How much do the electrons of Cf⁵⁺ repel?

The californium ion Cf⁵⁺ has 93 electrons and a fixed nucleus, with H = Σᵢ(−½∇ᵢ² − 98/rᵢ) + W (continuum, nonrelativistic, atomic units), where W sums 1/rᵢⱼ over 4278 pairs. Bound ⟨W⟩ and ⟨Σ1/rᵢ⟩ in an exact ground state, of energy E.

Bounds are rounded outwards (lower ones down, upper ones up). The gap and percentages come from the printed numbers.

The Hartree–Fock determinant [Rn] 5f⁷ ⁸S° gives E ≤ −29812. So for any number t, a lower bound L on H + tW gives, in the ground state, t⟨W⟩ ≥ L − E ≥ L + 29812. Smearing the 93 electrons to Gaussians of width s lowers their repulsion, and their difference from a screening charge (charges q shaped like exp(−r²/a²)) has a positive Coulomb energy. Dropping that square gives Onsager's inequality W ≥ Σᵢu(rᵢ) − D, with u(r) = maxₛ[Σq erf(r/√(a² + s²))/r − 1/(√(2π)s)] and D = ΣΣqq′/√(π(a² + a′²)). That leaves independent electrons, whose lowest levels we add up. At t = 0, (q, a) = (3.6, 0.021), (14.4, 0.077), (37.1, 0.23), (37, 0.74) gives D ≤ 11326.78 (the unrounded sum of self-energies near 246, 1074, 2387, 738 and cross terms near 733, 653, 203, 2485, 808, 1999). At a few radii, with one term for each Gaussian and the smeared electron's self-energy last, adding the terms as rounded:

r | best s | u(r) | screened charge 98 − ru
0.01 | 0.011 | 162 + 208 + 182 + 56 − 36 = 572 | 92.3
0.03 | 0.016 | 107 + 197 + 181 + 56 − 25 = 516 | 82.5
0.1 | 0.035 | 36.0 + 130.4 + 169.4 + 56.0 − 11.4 = 380.4 | 60.0
0.3 | 0.082 | 12.0 + 48.0 + 113.5 + 53.2 − 4.9 = 221.8 | 31.5
1 | 0.28 | 3.60 + 14.40 + 37.10 + 34.27 − 1.42 = 87.95 | 10.1
3 | 1.2 | 1.20 + 4.80 + 12.36 + 12.30 − 0.33 = 30.33 | 7.0

Lower bounds on the filled levels of −½∇² − 98/r + u are 1s² −4245.81, 2s² −753.73, 2p⁶ −733.08, 3s² −197.47, 3p⁶ −186.70, 3d¹⁰ −166.05, 4s² −54.16, 4p⁶ −48.96, 4d¹⁰ −39.08, 4f¹⁴ −25.20, 5s² −14.06, 5p⁶ −11.90, 5d¹⁰ −8.02, 6s² −3.98, 5f⁷ −3.34, 6p⁶ −3.34, so E ≥ −18949.98 − 11326.78 ≥ −30277. That gap, 465 or 1.6% of the upper bound's size, gets divided by t, so t can't be small, while a large t distorts the atom.

The ground state's kinetic energy is |E| (virial theorem), so rescaling it gives the sharper 2|E| − t⟨W⟩ ≤ 2√(|E||L|). As |E| − √(|E||L|) grows with |E| here, 29812 may stand for |E|. The table shows both versions.

t | L | ⟨W⟩, plain | ⟨W⟩, rescaled
−1 | −44755 | ≤ 14943 | ≤ 13431
−0.7 | −39695 | ≤ 14119 | ≤ 13110
−0.5 | −36648 | ≤ 13672 | ≤ 12967
−0.3 | −33875 | ≤ 13544 | ≤ 13111
−0.2 | −32598 | ≤ 13930 | ≤ 13619
−0.15 | −31987 | ≤ 14500 | ≤ 14245
−0.07 | −31052 | ≤ 17715 | ≤ 17534
0.07 | −29553 | ≥ 3700 | ≥ 3708
0.15 | −28791 | ≥ 6806 | ≥ 6865
0.2 | −28345 | ≥ 7335 | ≥ 7427
0.3 | −27519 | ≥ 7643 | ≥ 7796
0.5 | −26114 | ≥ 7396 | ≥ 7640
0.7 | −25018 | ≥ 6848 | ≥ 7148

At t = −0.5, with u and D multiplied by 0.5, (q, a) = (2.4, 0.017), (8.8, 0.053), (30.1, 0.14), (51.7, 0.37) gives 0.5D ≤ 7687.37 (the unrounded sum of self-energies near 67.6, 291, 1291, 1441 and cross terms near 214, 289, 189, 998, 687, 2219) and, per electron, the lower bounds 1s² −4476.41, 2s² −934.75, 2p⁶ −923.11, 3s² −331.10, 3p⁶ −324.38, 3d¹⁰ −311.52, 4s² −150.72, 4p⁶ −146.96, 4d¹⁰ −139.79, 4f¹⁴ −129.66, 5s² −82.66, 5p⁶ −80.59, 5d¹⁰ −76.68, 5f¹⁴ −71.32, 5g −65.12, so H + tW ≥ −28960.26 − 7687.37 ≥ −36648. Hence ⟨W⟩ ≤ 2(29812 − √(29812 × 36648))/(−0.5) ≤ 12967.

At t = 0.3, with u and D multiplied by 1.3, (q, a) = (4.2, 0.023), (17.1, 0.09), (36.1, 0.3), (18.9, 1) gives 1.3D ≤ 10832.64 (the unrounded sum of self-energies near 398, 1685, 2253, 185 and cross terms near 1134, 739, 116, 2891, 472, 959) and, per electron, the lower bounds 1s² −4158.23, 2s² −693.42, 2p⁶ −667.92, 3s² −161.48, 3p⁶ −148.97, 3d¹⁰ −125.09, 4s² −33.41, 4p⁶ −28.02, 4d¹⁰ −18.02, 4f¹⁴ −4.68, 5s² −4.45, 5p⁶ −2.73, 5d¹⁰ −0.09, 6s² −0.03, 3 at the edge of the continuum −0.01, 6p⁶ −0.01, 7s² −0.01, 8s² −0.01, so H + tW ≥ −16685.53 − 10832.64 ≥ −27519. Hence ⟨W⟩ ≥ 2(29812 − √(29812 × 27519))/0.3 ≥ 7796.

So 7796 ≤ ⟨W⟩ ≤ 12967, around the determinant's 10900. The width is 47% of that value and 11 times the energy gap, and rescaling removed 12% of the plain interval. The virial theorem also gives 98⟨Σ1/rᵢ⟩ = ⟨W⟩ + 2|E|, so ⟨Σ1/rᵢ⟩ is between (7796 + 59624)/98 ≥ 687 and (12967 + 60554)/98 ≤ 751. The determinant has 2 × 97.4 + 2 × 23.2 + 6 × 23.2 + 2 × 9.2 + 6 × 9.1 + 10 × 9.1 + 2 × 4.2 + 6 × 4.1 + 10 × 4.0 + 14 × 3.8 + 2 × 2.0 + 6 × 1.9 + 10 × 1.7 + 7 × 1.3 + 2 × 0.9 + 6 × 0.8 ≈ 719, subshell by subshell. The ratio of repulsion to nuclear attraction, ⟨W⟩/(⟨W⟩ + 2|E|), lies between 0.114 and 0.179.